TM gap above band 4 of a rectangular photonic crystal of round rods, with plane group pg

Light in the plane of an infinite crystal obeys −∇²E = (2πν)² εE, for the field perpendicular to the plane, where ν is 1 over the vacuum wavelength. The cell is spanned by perpendicular vectors of lengths 1 and 0.8. With centres in fractional coordinates, ε = 12 in discs of radius 0.06 centred at (0, 0) and (0, 1/2); ε = 12 in discs of radius 0.04 centred at (0.35, 0.15) and (0.65, 0.65); and ε = 1 elsewhere. Bound max ν₄(k) and min ν₅(k) over the Brillouin zone.

Bounds, including that on |k|, are rounded outwards (lower ones down, upper ones up). So are the percentages that bound gap/midgap, which come from the printed bounds on ν.

Wave vectors are listed in the reciprocal basis, so exp(2πi G·r) is periodic for integers G = (h, j), and |G|² = h² + 1.5625j². The discs fill f = 2×π×0.06²/0.8 ≈ 0.02827 and 2×π×0.04²/0.8 ≈ 0.01257 of the cell. So ε has mean 1.449 and Fourier coefficients 11 × Σ f F S, where F = 2J₁(x)/x at x = 2π|G| × radius, and S is the mean of exp(−2πi G·r) over the centres. These are the first few, with each entry calculated from unrounded values:

G | G² | x | F | S | coefficient
(1, 0) | 1 | 0.38, 0.25 | 0.982, 0.992 | 1, −0.588 | 0.225
(0, 1) | 1.5625 | 0.47, 0.31 | 0.972, 0.988 | 0, 0 | 0
(1, 1) | 2.5625 | 0.60, 0.40 | 0.955, 0.980 | 0, −0.655 − 0.476i | −0.089 − 0.064i
(2, 0) | 4 | 0.75, 0.50 | 0.931, 0.969 | 1, −0.309 | 0.248
(2, 1) | 5.5625 | 0.89, 0.59 | 0.904, 0.957 | 0, 0.769 + 0.559i | 0.102 + 0.074i
(0, 2) | 6.25 | 0.94, 0.63 | 0.893, 0.951 | 1, −0.309 − 0.951i | 0.237 − 0.125i
(1, 2) | 7.25 | 1.02, 0.68 | 0.877, 0.944 | 1, 0.182 + 0.559i | 0.296 + 0.073i

Write [g] for a function's matrix in the kept plane waves. Ritz's method, with [ε], gives upper bounds. By Cauchy–Schwarz, multiplication by a positive g is at least the operator that is [1/g]⁻¹ on those waves and 0 on the rest. Apply that to g = c − ε, with a constant c > 12. The omitted waves then decouple and see ε = c. So replacing [ε] by c − [1/g]⁻¹ gives lower bounds, so long as each omitted wave has |k + G|² ≥ cν².

Symmetry and time reversal leave 1/4 of the zone, a quadrilateral with corners Γ = (0, 0), X = (1/2, 0), Y = (0, 1/2) and S = (1/2, 1/2). There |k| ≤ 0.8004, so c = (least omitted |G| − 0.8004)²/1.27², rounded down, serves up to ν = 1.27. Where a coarse search puts the edges:

waves | next G² | c | ν₄ at X | ν₅ at (0, 3/8) | time
15 | 6.25 | 1.79 | ≤ 1.020, no lower bound | ≤ 1.065, no lower bound | 4 ms
47 | 18.0625 | 7.37 | ≤ 0.960, no lower bound | ≤ 1.054, no lower bound | 8 ms
133 | 55.0625 | 27.1 | [0.877, 0.932] | [1.0366, 1.0463] | 70 ms
353 | 140.5625 | 75.7 | [0.9159, 0.9229] | [1.0432, 1.0447] | 0.8 s

With 353 waves, the symmetry points and corners have:

k | vacuum ν² | ν₄ | ν₅
Γ | 0, 1 (×2), 25/16 (×2) | [0.833, 0.839] | [1.112, 1.115]
X | 1/4 (×2), 29/16 (×4) | [0.915, 0.923] | [1.181, 1.187]
Y | 0.39 (×2), 1.39 (×4) | [0.807, 0.813] | [1.071, 1.075]
S | 0.64 (×4), 2.64 (×4) | [0.698, 0.702] | [1.117, 1.122]

The quadratic form is convex in k. So on a triangle, the top Ritz value in the centre's four lowest states is greatest at a corner, and bounds ν₄ from above. Five triangles give ν₄ ≤ 0.9651, as the worst cell keeps the better bound that the same test gave on a larger cell, from which it was cut:

corners | its ν there | bound kept from a larger cell
Γ, Y, (1/4, 1/4) | 0.8999, 0.8873, 0.8929 | –
Γ, X, (1/4, 1/4) | 0.8789, 0.9673, 0.8975 | 0.9651 on Γ, X, S
(1/4, 1/4), Y, S | 0.8983, 0.8800, 0.7388 | –
(1/4, 1/4), X, (1/2, 1/4) | 0.8842, 0.9595, 0.8831 | –
(1/4, 1/4), (1/2, 1/4), S | 0.9018, 0.8769, 0.7279 | –

For ν₅, take the lower-bound form, replace it by its tangent in k at the centre, and add a large penalty, of rank four, on its own four lowest states there. The least eigenvalue is then at most ν₅², and concave in k, so it's least at a corner. Five triangles give ν₅ ≥ 1.0012:

corners | its ν there
Γ, (0, 1/4), (1/4, 1/4) | 1.0786, 1.0362, 1.0464
Γ, X, (1/4, 1/4) | 1.0563, 1.1540, 1.0482
(0, 1/4), Y, (1/4, 1/4) | 1.0306, 1.0199, 1.0513
(1/4, 1/4), Y, S | 1.0523, 1.0012, 1.0699
(1/4, 1/4), X, S | 1.0700, 1.1265, 1.0353

Now bisect the worst cell repeatedly, each half keeping its parent's bound if that is better.

triangles | max ν₄ ≤ | min ν₅ ≥ | gap/midgap ≥ | time
2 + 2 | 1.0049 | 0.9235 | not proved | 0.5 s
5 + 5 | 0.9651 | 1.0012 | 3.6% | 1.4 s
20 + 20 | 0.9232 | 1.0390 | 11.8% | 6.4 s
80 + 80 | 0.9229 | 1.0416 | 12.0% | 32 s

So 0.9229 < ν < 1.0416 has no TM mode. Conversely ν₄ ≥ 0.9159 at X and ν₅ ≤ 1.0430 at (0, 11/32), which encloses both edges and limits the ratio to 13.0%. Before rounding, the cutoff's uncertainty in those two levels makes up nearly all of the enclosures' combined width. Those two Ritz states hold 70% and 12% of their electric energy where ε = 12.

TE modes fill this gap: band 4 runs from below 0.781 at S to above 1.267 at X.

With 147 waves and other sizes:

radius | max ν₄ | min ν₅
0.045, 0.025 | [1.014, 1.129] | [1.057, 1.079]
0.055, 0.035 | [0.899, 0.992] | [1.039, 1.057]
0.065, 0.045 | [0.812, 0.875] | [1.020, 1.036]
0.075, 0.055 | [0.740, 0.783] | [0.993, 1.013]

Raising ε anywhere lowers every frequency, so 0.992 < ν < 1.02 stays free of TM modes even if each radius errs independently by up to 0.005.